Spin-3/2 Ising model on the sodalite net, with J₁, J₂, h and D

The infinite sodalite net has sites (2,1,0), (1,2,0), (2,0,1), (0,2,1), (1,0,2), (0,1,2), repeated with periods (2,2,2), (2,−2,2) and (−2,2,2), with metric R² = x² + y² + z². Each site has a doubled spin S = ±1 or ±3, and H = Σ J SᵢSⱼ + Σ D Sᵢ² − Σ h Sᵢ, counting each pair once, with couplings labelled by symmetry class.

class | R² | example | pairs per site
1 | 2 | (2,1,0) to (1,2,0) | 2
2 | 4 | (2,−1,0) to (2,1,0) | 1

Bound the ground-state energy per site, E₀, for (J₁, J₂, h, D) = (4, 2, 1, 1), (4, 4, 11, 5), (3, 1, 35, 3) and (6, 3, 55, 2).

With spatial averages M = ⟨S⟩, Q = ⟨S²⟩ and C = ⟨SᵢSⱼ⟩, the energy per site is E = 2J₁C₁ + J₂C₂ − hM + DQ. An inequality that holds in every state of a small cluster can be averaged over all the cluster's symmetry images. That makes it a linear constraint on these moments in any configuration, periodic or not. Below, a, b, c, … are the values on a cluster's sites, in order, and brackets give the classes of their pairs. Each step adds a constraint that the last optimum violates, and minimizes E again. The steps were picked from a wider search, with the final certificate known.

For (4, 2, 1, 1), E = −M + Q + 8C₁ + 2C₂. Term by term, E ≥ −92 at the moments (M, Q, C₁, C₂) = (3, 1, −9, −9).
On the site a (2,1,0), ⟨(a−2)²⟩ = 4 − 4M + Q ≥ 1, as the sum is odd, so L₁ = 3 − 4M + Q ≥ 0. It was −8 at the last optimum; now linear programming gives E ≥ −90 at (1, 1, −9, −9).
On (2,1,0), (1,2,0) [in class 1], (a+b−1)² ≥ 1 gives L₂ = −2M + Q + C₁ ≥ 0. It was −10; now E ≥ −84 at (−3, 3, −9, −9).
On (2,−1,0), (2,1,0) [in class 2], (a+b+1)² ≥ 1 gives L₃ = 2M + Q + C₂ ≥ 0. It was −12; now E ≥ −81 at (0, 9, −9, −9).
On the right triangle a (2,−1,0), b (2,1,0), c (2,0,1) [ac, bc in class 1; ab in 2], (a+b+2c+1)² ≥ 1 gives L₄ = 4M + 3Q + 4C₁ + C₂ ≥ 0. It was −18; now E ≥ −117/2 at (3/2, 9, −6, −9).
On the sites of L₄, (a+b+2c−1)² ≥ 1 gives L₅ = −4M + 3Q + 4C₁ + C₂ ≥ 0. It was −12; now E ≥ −45 at (0, 9, −9, 9).
The certificate is E + 45 = (7/8)L₄ + (9/8)L₅ + 5(9 − Q), in which no term is negative. From above, a search of periodic cells suggests S = −3 at (1,2,0), (3,2,0), (2,0,1), (0,1,2), (0,3,2), (2,0,3); otherwise S = +3, with periods (4,0,0), (0,4,0), (0,0,4) (12-site cell). Per cell SᵢSⱼ sums to −216 over 24 and 108 over 12 pairs, which matches the optimum, so E₀ = −45.
Relative to the ordering energy (a uniformly random configuration’s energy minus this one’s), 5 + 45 = 50, the gap went 94%, 90%, 78%, 72%, 27%, 0, and dropping one constraint reopens it to 42% (L₄) or 27% (L₅). For general couplings the multipliers are (4J₂ − h)/8 on L₄, (4J₂ + h)/8 on L₅, 3J₂ − D on (9 − Q) and 2J₁ − 4J₂ on (9 + C₁). Varying J₂ alone, the proof holds for 1/3 ≤ J₂ ≤ 2.

For (4, 4, 11, 5), E = −11M + 5Q + 8C₁ + 4C₂. With L₁ to L₅, E ≥ −36 at (3, 9, −3/2, −9).
On the sites of L₄, (a+b+c−2)² ≥ 1 gives L₆ = 3 − 12M + 3Q + 4C₁ + 2C₂ ≥ 0. It was −30; now E ≥ −58/3 at (−1/3, 9, −13/3, −25/3).
On the sites of L₄, (a+b+c)² ≥ 1 gives L₇ = −1 + 3Q + 4C₁ + 2C₂ ≥ 0. It was −8; now E ≥ −32/3 at (1/3, 9, −19/3, −1/3).
On the square a (2,0,−1), b (2,−1,0), c (2,1,0), d (2,0,1) [ab, ac, bd, cd in 1; ad, bc in 2], ⟨(a+b+c+d−1)²⟩ = 1 − 8M + 4Q + 8C₁ + 4C₂ ≥ 1, so L₈ = −2M + Q + 2C₁ + C₂ ≥ 0. It was −14/3; now E ≥ −1/2 at (1/2, 1, 0, 0).
The certificate is E + 1/2 = (3/8)L₆ + (13/4)L₈ + (5/8)(−1 + Q). Take S = −1 at (2,1,0), (0,2,1), (1,0,2); otherwise S = +1, with periods (4,0,0), (0,4,0), (0,0,4) (12-site cell). Per cell SᵢSⱼ sums to 0 over 24 and 0 over 12 pairs, which matches the optimum, so E₀ = −1/2.
Relative to the ordering energy, 25 + 1/2 = 51/2, the gap went 139%, 74%, 40%, 0, and dropping one constraint reopens it to 5.9% (L₆) or 40% (L₈). The simpler choice of S = +1 everywhere has moments (1, 1, 1, 1), so the certificate's nonzero term is L₈ = 2, and it lies (13/4)·2 = 13/2 above the lower bound.

For (3, 1, 35, 3), E = −35M + 3Q + 6C₁ + C₂. With L₁ to L₈, E ≥ −87 at (3, 9, −3, 9).
On the sites of L₂, (a+b−3)² ≥ 1 gives L₉ = 4 − 6M + Q + C₁ ≥ 0. It was −8; now E ≥ −55 at (3, 9, 5, −7).
On the sites of L₃, (a+b−3)² ≥ 1 gives L₁₀ = 4 − 6M + Q + C₂ ≥ 0. It was −12; now E ≥ −50 at (2, 9, −1, −1).
On the sites of L₂, −3a − 3b + ab ≥ −9 in all 4² states, so L₁₁ = 9 − 6M + C₁ ≥ 0. It was −4; now E ≥ −75/2 at (3/2, 5, 0, 0).
On the sites of L₈, ⟨(a+b+c+d−5)²⟩ = 25 − 40M + 4Q + 8C₁ + 4C₂ ≥ 1, so L₁₂ = 6 − 10M + Q + 2C₁ + C₂ ≥ 0. It was −4; now E ≥ −34 at (2, 5, 3, 3).
On the sites of L₈, ⟨(a+b+c+d−7)²⟩ = 49 − 56M + 4Q + 8C₁ + 4C₂ ≥ 1, so L₁₃ = 12 − 14M + Q + 2C₁ + C₂ ≥ 0. It was −2; now E ≥ −67/2 at (3/2, 5, 0, 4).
The certificate is E + 67/2 = 2L₉ + 2L₁₁ + (3/4)L₁₂ + (1/4)L₁₃. Take S = −1 at (1,2,0), (0,3,2), (2,0,3); S = +1 at (3,2,0), (2,0,1), (0,1,2); otherwise S = +3, with periods (4,0,0), (0,4,0), (0,0,4) (12-site cell). Per cell SᵢSⱼ sums to 0 over 24 and 48 over 12 pairs, which matches the optimum, so E₀ = −67/2.
Relative to the ordering energy, 15 + 67/2 = 97/2, the gap went 110%, 44%, 34%, 8.2%, 1.0%, 0, and dropping one constraint reopens it to 8.2% (L₉), 16% (L₁₁), 3.1% (L₁₂) or 1.0% (L₁₃). As M = 3/2 + (1/4)L₁₂ − (1/4)L₁₃, any configuration within ε of E₀ has 3/2 − ε ≤ M ≤ 3/2 + (1/3)ε.

For (6, 3, 55, 2), E = −55M + 2Q + 12C₁ + 3C₂. With L₁ to L₁₃, E ≥ −291/4 at (3/4, 9, −9/2, 3/2).
On the sites of L₈, ⟨(a+b+c+d−3)²⟩ = 9 − 24M + 4Q + 8C₁ + 4C₂ ≥ 1, so L₁₄ = 2 − 6M + Q + 2C₁ + C₂ ≥ 0. It was −1; now E ≥ −70 at (1, 9, −3, 1).
On the square a (2,0,−1), b (2,−1,0), c (2,1,0), d (2,0,1), add these lines, whose means follow the arrows:
  −3(a + b + c + d) → −12M
  ab + ac + bd + cd → 4C₁
  ad + bc → 2C₂
Over 4⁴ states the least sum is −18, so L₁₅ = 9 − 6M + 2C₁ + C₂ ≥ 0. It was −2; now E ≥ −68 at (1, 7, −3, 3).
The certificate is E + 68 = 6L₁₁ + (1/4)L₁₂ + (7/4)L₁₄ + L₁₅. Take S = −3 at (1,2,0), (2,0,1), (0,3,2); S = +1 at (3,2,0), (0,1,2), (2,0,3); otherwise S = +3, with periods (4,0,0), (0,4,0), (0,0,4) (12-site cell). Per cell SᵢSⱼ sums to −72 over 24 and 36 over 12 pairs, which matches the optimum, so E₀ = −68.
Relative to the ordering energy, 10 + 68 = 78, the gap went 6.1%, 2.6%, 0, and dropping one constraint reopens it to 26% (L₁₁), 0.32% (L₁₂), 2.2% (L₁₄) or 2.6% (L₁₅). For general couplings the multipliers are 2J₁ − 2J₂ on L₁₁, (6J₂ + h − 12J₁)/4 on L₁₂, (12J₁ − 6J₂ − h + 4D)/4 on L₁₄ and J₂ − D on L₁₅. Varying D alone, the proof holds for 1/4 ≤ D ≤ 3. Below 1/4 the structure is beaten by S = −3 at (1,2,0), (2,0,1), (0,1,2); otherwise S = +3, with periods (4,0,0), (0,4,0), (0,0,4) (12-site cell), with moments (3/2, 9, 0, 0). Above 3 it is beaten by S = +3 at (1,2,0), (3,2,0), (2,0,1), (0,1,2), (0,3,2), (2,0,3); otherwise S = −1, with periods (4,0,0), (0,4,0), (0,0,4) (12-site cell), with moments (1, 5, −3, 5).

The searches whose results were kept took 0.3 s.